Counting the levels of a sum of two powers

In the continuum in three dimensions, H = −∇² + V(r) (ħ = 1, mass ½), with V(r) = r² + 4r^(3/2). For E = 35, 27 and 20, limit the number N(ℓ) of levels below E with angular momentum ℓ, and the total Σ(2ℓ + 1)N(ℓ).

Limits and their constants are rounded outwards to the digits shown (lower ones down, upper ones up), before being turned into whole counts. The tables' limits and the percentages come from the printed numbers.

In t = ln r, N(ℓ) counts the levels of −d²/dt² − q below −λ², where λ = ℓ + ½ and q = r²(E − V). At E = 35, q = 35r² − 4r^(7/2) − r⁴, which peaks at r ≈ 2.3 and vanishes at 3.31. As q ≤ 83.36 ≤ 9.5², only ℓ ≤ 8 can count (Hardy). Each nodal interval needs its own share of ∫q₊^p dt, where q₊ = max(q, 0) (Bargmann for p = 1, otherwise Glaser–Martin–Grosse–Thirring):
∫q₊ dt ≈ 86.320, times 1/2, gives N ≤ 43.16/λ
∫q₊² dt ≈ 4816.4, times 3/16, gives N ≤ 903.1/λ³
∫q₊⁴ dt ≈ 2.29986×10⁷, times 945/8192, gives N ≤ 2653040/λ⁷
∫√q₊ dt ≈ 14.755, times 2/π, gives N ≤ 9.40, as V is monotonic (Calogero–Cohn)
Solvable wells in t, with y ∝ r^b, give both limits. Morse's c + A(2y − y²) has ⌈(√A − √(λ² − c))/|b| − ½⌉ levels. Pöschl and Teller's c + Ay/(1 + y)² has ⌈(√(A + b²/4) − 2√(λ² − c))/b − ½⌉ levels. A negative count means none. Interval arithmetic proves:
(a) Aimed at ℓ = 0, y = (r/2.3)² allows q ≥ 83(2y − y²), so N ≥ ⌈4.055 − λ/2⌉.
(b) Aimed at ℓ = 6, y = (r/2.2)⁴ allows q ≤ 21.98 + 252y/(1 + y)², so N ≤ ⌈3.500 − √(λ² − 21.98)/2⌉ for λ² > 21.98.
(c) Aimed at ℓ = 0, y = (r/2.2)^(3/2) allows q ≤ 85(2y − y²), so N ≤ ⌈5.647 − 2λ/3⌉.
The table has the three integral limits that depend on λ, which are to be rounded down, and the lettered ones, which are to be rounded up. Then come the range that all the limits prove, Calogero and Cohn's included, and the true N from a validated node count.
ℓ | p=1 | p=2 | p=4 | (a) | (b) | (c) | proved | N
0 | 86.4 | 7230 | 340000000 | 3.80 | none | 5.32 | 4–6 | 4
1 | 28.8 | 268 | 156000 | 3.30 | none | 4.65 | 4–5 | 4
2 | 17.3 | 57.8 | 4350 | 2.80 | none | 3.99 | 3–4 | 3
3 | 12.4 | 21.1 | 413 | 2.30 | none | 3.32 | 3–4 | 3
4 | 9.60 | 9.92 | 70.9997 | 1.80 | none | 2.65 | 2–3 | 2
5 | 7.85 | 5.43 | 17.5 | 1.30 | 2.07 | 1.99 | 2 | 2
6 | 6.64 | 3.29 | 5.42 | 0.80 | 1.25 | 1.32 | 1–2 | 1
7 | 5.76 | 2.15 | 1.99 | 0.30 | 0.58 | 0.65 | 1 | 1
8 | 5.08 | 1.48 | 0.83 | −0.20 | −0.04 | −0.01 | 0 | 0
The total, 120, is bracketed by 4 + 12 + 15 + 21 + 18 + 22 + 13 + 15 = 120 and 6 + 15 + 20 + 28 + 27 + 22 + 26 + 15 = 159. For ℓ ≤ 8, Bargmann alone allows 735, and all the integrals 334. Numerically, as λ rises from ½, N drops at λ ≈ 2.37, 4.31, 6.25 and 8.17. These have Σλ ≈ 21.10 and Σλ³ ≈ 882.9, which are 49% and 98% of their Lieb–Thirring limits, 43.16 and 903.1.

At E = 27, q = 27r² − 4r^(7/2) − r⁴, which peaks at r ≈ 2.0 and vanishes at 2.83. As q ≤ 46.81 ≤ 7.5², only ℓ ≤ 6 can count. The integrals are about 48.509, 1519.9, 2287900 and 11.064, so N ≤ 24.26/λ, 285.0/λ³, 264000/λ⁷ and 7.05.
(a) Aimed at ℓ = 0, y = (r/1.9)² allows q ≥ 45(2y − y²), so N ≥ ⌈2.854 − λ/2⌉.
(b) Aimed at ℓ = 4, y = (r/2)^(3/2) allows q ≤ 0.88 + 46(2y − y²), so N ≤ ⌈4.022 − 2√(λ² − 0.88)/3⌉ for λ² > 0.88.
(c) Aimed at ℓ = 0, y = (r/1.9)^(3/2) allows q ≤ 48(2y − y²), so N ≤ ⌈4.119 − 2λ/3⌉.
ℓ | p=1 | p=2 | p=4 | (a) | (b) | (c) | proved | N
0 | 48.6 | 2280 | 33800000 | 2.60 | none | 3.79 | 3–4 | 3
1 | 16.2 | 84.5 | 15500 | 2.10 | 3.25 | 3.12 | 3–4 | 3
2 | 9.71 | 18.3 | 433 | 1.60 | 2.48 | 2.46 | 2–3 | 2
3 | 6.94 | 6.65 | 41.1 | 1.10 | 1.78 | 1.79 | 2 | 2
4 | 5.40 | 3.13 | 7.07 | 0.60 | 1.09 | 1.12 | 1–2 | 1
5 | 4.42 | 1.72 | 1.74 | 0.10 | 0.41 | 0.46 | 1 | 1
6 | 3.74 | 1.04 | 0.54 | −0.40 | −0.26 | −0.21 | 0 | 0
The total, 56, is bracketed by 3 + 9 + 10 + 14 + 9 + 11 = 56 and 4 + 12 + 15 + 14 + 18 + 11 = 74.

At E = 20, q = 20r² − 4r^(7/2) − r⁴, which peaks at r ≈ 1.6 and vanishes at 2.35. As q ≤ 23.97 ≤ 5.5², only ℓ ≤ 4 can count. The integrals are about 24.864, 398.94, 157460 and 7.9237, so N ≤ 12.44/λ, 74.81/λ³, 18170/λ⁷ and 5.05.
(a) Aimed at ℓ = 0, y = (r/1.6)² allows q ≥ 23(2y − y²), so N ≥ ⌈1.897 − λ/2⌉.
(b) Aimed at ℓ = 0, y = (r/1.6)^(3/2) allows q ≤ 0.05 + 24(2y − y²), so N ≤ ⌈2.766 − 2√(λ² − 0.05)/3⌉.
ℓ | p=1 | p=2 | p=4 | (a) | (b) | proved | N
0 | 24.9 | 599 | 2330000 | 1.64 | 2.47 | 2–3 | 2
1 | 8.30 | 22.2 | 1070 | 1.14 | 1.78 | 2 | 2
2 | 4.98 | 4.79 | 29.8 | 0.64 | 1.11 | 1–2 | 1
3 | 3.56 | 1.75 | 2.83 | 0.14 | 0.44 | 1 | 1
4 | 2.77 | 0.83 | 0.49 | −0.36 | −0.23 | 0 | 0
The total, 20, is bracketed by 2 + 6 + 5 + 7 = 20 and 3 + 6 + 10 + 7 = 26.